Relaxation rate of a birth–death process with stimulated and spontaneous emission

A count n = 0, 1, 2, … rises by one at rate b(n) = 6(n + 1) (stimulated and spontaneous emission) and falls by one at rate d(n) = 0.2n(n − 1)(n − 2) + n(n + 5) (three-body loss + recombination with an excess partner). Bound the generator's gap Δ, with no cut-off on n.

Bounds are rounded outwards (lower ones down, upper ones up), and the constant B in Hardy's inequality is rounded up. Percentages come from the printed bounds.

For any observable f, the differences f(n+1) − f(n) decay under a tridiagonal matrix whose row n is −d(n), a(n) = b(n) + d(n+1), −b(n+1). Constants drop out, so its lowest level is Δ. A positive trial vector with successive ratios v(n) gives Chen's Barta-type bound Δ ≥ inf κ(n), κ = a(n) − d(n)/v(n−1) − b(n+1)v(n).
With v = 1, κ = 0.6n² + 1.4n, and runs 0, 2, 5.2, 9.6, 15.2, 22, …. Its least value is at n = 0, and gives no bound.

From π(n+1)/π(n) = b(n)/d(n+1), the equilibrium π runs 0.244, 0.244, 0.209, 0.149, 0.088, 0.042, 0.017, 0.0057, …, with median 2. Hardy's inequality gives Δ ≥ 1/(4B), where B is the largest product of a tail's probability and the resistance Σ1/(πb) between it and the median. From the unrounded π, the largest on each side are 0.243594 × 1.02630 for n ≤ 0 and 0.154876 × 0.545457 for n ≥ 4. So Δ ≥ 1/(4 × 0.251) ≥ 0.996.

To force κ ≥ x, take p(n) = b(n+1)v(n) from the pivots p(n) = a(n) − x − b(n)d(n)/p(n−1):
n | b | d | a | p at x = 4.9, rounded down | at 5, up
0 | 6 | 0 | 12 | 7.1 | 7
1 | 12 | 6 | 26 | 10.9 | 10.8
2 | 18 | 14 | 43.2 | 15.1 | 14.9
3 | 24 | 25.2 | 64.8 | 19.8 | 19.3
4 | 30 | 40.8 | 92 | 25.2 | 23.6
5 | 36 | 62 | 126 | 32.5 | 26.5
6 | 42 | 90 | 168 | 46.7 | 20.4
7 | 48 | 126 | 219.2 | 84.7 | −82.2
8 | 54 | 171.2 | 280.8 | – | –
As p(7) ≥ b(8), continue with v = 1. Then κ(8 + j) − 4.9 ≥ 0.6j² + 11j + 44.7 ≥ 0, so Δ ≥ 4.9. The pivot −82.2 shows that a finite block has a level at or below 5, so Δ ≤ 5.

The same two tests, with x optimized:
pivots kept | tail v | Δ ≥ | Δ ≤ | width over the best upper bound | seconds
2 | 1 | 1.28 | 8.01 | 136% | 0.04
3 | 1 | 2.80 | 6.37 | 72% | 0.04
5 | 1 | 4.66 | 5.21 | 11% | 0.03
6 | 1 | 4.876 | 5.038 | 3.3% | 0.04
8 | 1 | 4.9464 | 4.9560 | 0.19% | 0.03
9 | 1 | 4.94909 | 4.9510 | 0.039% | 0.03
11 | 1 | 4.94965 | 4.94970 | 0.0010% | 0.04

So 4.94965 ≤ Δ ≤ 4.94970, a width of 0.0010% of the upper bound. Hardy reaches 20% of that bound. The test function n has ⟨b⟩/Var n ≈ 17.0/2.57, about 1.34 times that bound (uncertified).